Anharmonic zero-point energy of singlet HPbF

In dimensionless normal coordinates q ∈ ℝ³, without rotational and Coriolis terms, model singlet HPbF by H = Σωᵢ(pᵢ² + qᵢ²)/2 + V₃ + V₄ + 0.4Σqᵢ⁶, with pᵢ = −i∂ᵢ. In cm⁻¹, ω₁ = 1564 (Pb–H stretch), ω₂ = 540 (bend) and ω₃ = 508 (Pb–F stretch), and

V₃ = −150q₁³ − 22q₁²q₂ + 119q₁q₂² − 14q₂³ − 16q₂²q₃ − 25q₃³,
V₄ = 19q₁⁴ − 56q₁²q₂² + 5.5q₂⁴ + 1.5q₂²q₃² + 1.7q₃⁴.

These are the leading terms, rounded, of a fit to B3LYP/def2-TZVPP gradients, and the sextic wall is added by hand. Bound the lowest eigenvalue E. All claims are about this model, not about experiment.

Bounds, including any figure marked "at least", are rounded outwards (lower ones down, upper ones up), and the threshold for t is rounded up. Widths and percentages come from the printed numbers.

The wall is needed. Without it, the potential along q = t(1, 1, 0) is 1052t² − 67t³ − 31.5t⁴, negative beyond t = 4.82, so a wave packet moved out there has arbitrarily low energy.

The harmonic ground state has energy 1306, plus ¾(19 + 5.5 + 1.7) + ¼(−56 + 1.5) = 6.025 from V₄ and 2.25 from the wall. So E ≤ 1314.275. At second order, V₃'s mean slopes lower this by 165.5²/3128 + 32²/1080 + 45.5²/1016 = 11.74, and its three-quantum states by 5.41 (3.60 from q₁³). The result, 1297.13, is no bound.

For polynomials Wᵢ(q), ‖(∂ᵢ + Wᵢ)ψ‖² ≥ 0 says that pᵢ² ≥ ∂ᵢWᵢ − Wᵢ². So E ≥ L if the potential plus Σωᵢ(∂ᵢWᵢ − Wᵢ²)/2 − L is a sum of squares. A semidefinite program finds W and a Gram matrix of size 20, which are then made exact and checked. The slack is the distance from L to the best upper bound, 1297.77, relative to the 16.5 by which the harmonic state lies above that.

terms in Wᵢ | coefficients | L | slack | time
linear | 12 | 870.6 | 2590% | 100 ms
linear, and qᵢ², qᵢ³ | 18 | 1189.4 | 657% | 100 ms
any quadratic (without qᵢ³) | 30 | 1090.5 | 1260% | 100 ms
cubic in qᵢ and one other mode | 48 | 1295.7 | 13% | 100 ms
any cubic | 60 | 1295.7 | 13% | 200 ms

Ritz's method gives E ≤ 1302.79 with up to 2 quanta (10 states), 1297.83 with up to 4 quanta (35 states), 1297.78 with up to 6 quanta (84 states) and 1297.77 with up to 14 quanta (680 states).

The last certificate's largest terms are

W₁ ≈ 0.996q₁ − 0.094q₁² − 0.077 + 0.039q₂² − 0.019q₁q₂²
W₂ ≈ 0.993q₂ + 0.105q₁q₂ − 0.045q₁²q₂ − 0.042 − 0.025q₂²
W₃ ≈ 1.003q₃ − 0.059 − 0.048q₃² − 0.011q₂² + 0.005q₃³

To first order, −150q₁³ calls for 3·(−150)/4692 = −0.096 as the coefficient of q₁² in W₁; the optimum has −0.094. The dual program is a relaxation: it minimizes the energy over moments of q that obey just these inequalities. The next table gives the fall in L when one Wᵢ alone is kept linear, and uncertified moments for linear W / cubic W / the best Ritz state.

mode | loss | ⟨q⟩ | ⟨q²⟩ | ⟨q⁴⟩
1 (1564) | 220 | −0.002 / 0.106 / 0.103 | 0.776 / 0.529 / 0.524 | 15.90 / 0.76 / 0.85
2 (540) | 10 | 0.155 / 0.062 / 0.062 | 1.033 / 0.512 / 0.510 | 24.88 / 0.81 / 0.78
3 (508) | 17 | 0.064 / 0.088 / 0.086 | 0.553 / 0.508 / 0.506 | 2.66 / 0.77 / 0.77

Of the first row's slack, the second row (one-mode terms) removes 75%, and the fourth (those and pairs of modes) 99.52%. For this model of singlet HPbF, 1295.7 ≤ E ≤ 1297.77, a width of 0.16% of E. The harmonic value 1306 is too high by at least 8.2, and the second-order one is not excluded. With the wall raised from 0.4, the same methods give [1299.0, 1302.7] (width 3.7) at 1.2 and [1308.8, 1317.6] (width 8.8) at 4.

Gaps and ratios use the printed bounds unless stated. Intermediate decimals and uncertified values are each rounded from full precision. The final lower bound is the row 'any cubic', and needs its whole certificate, not just the terms printed.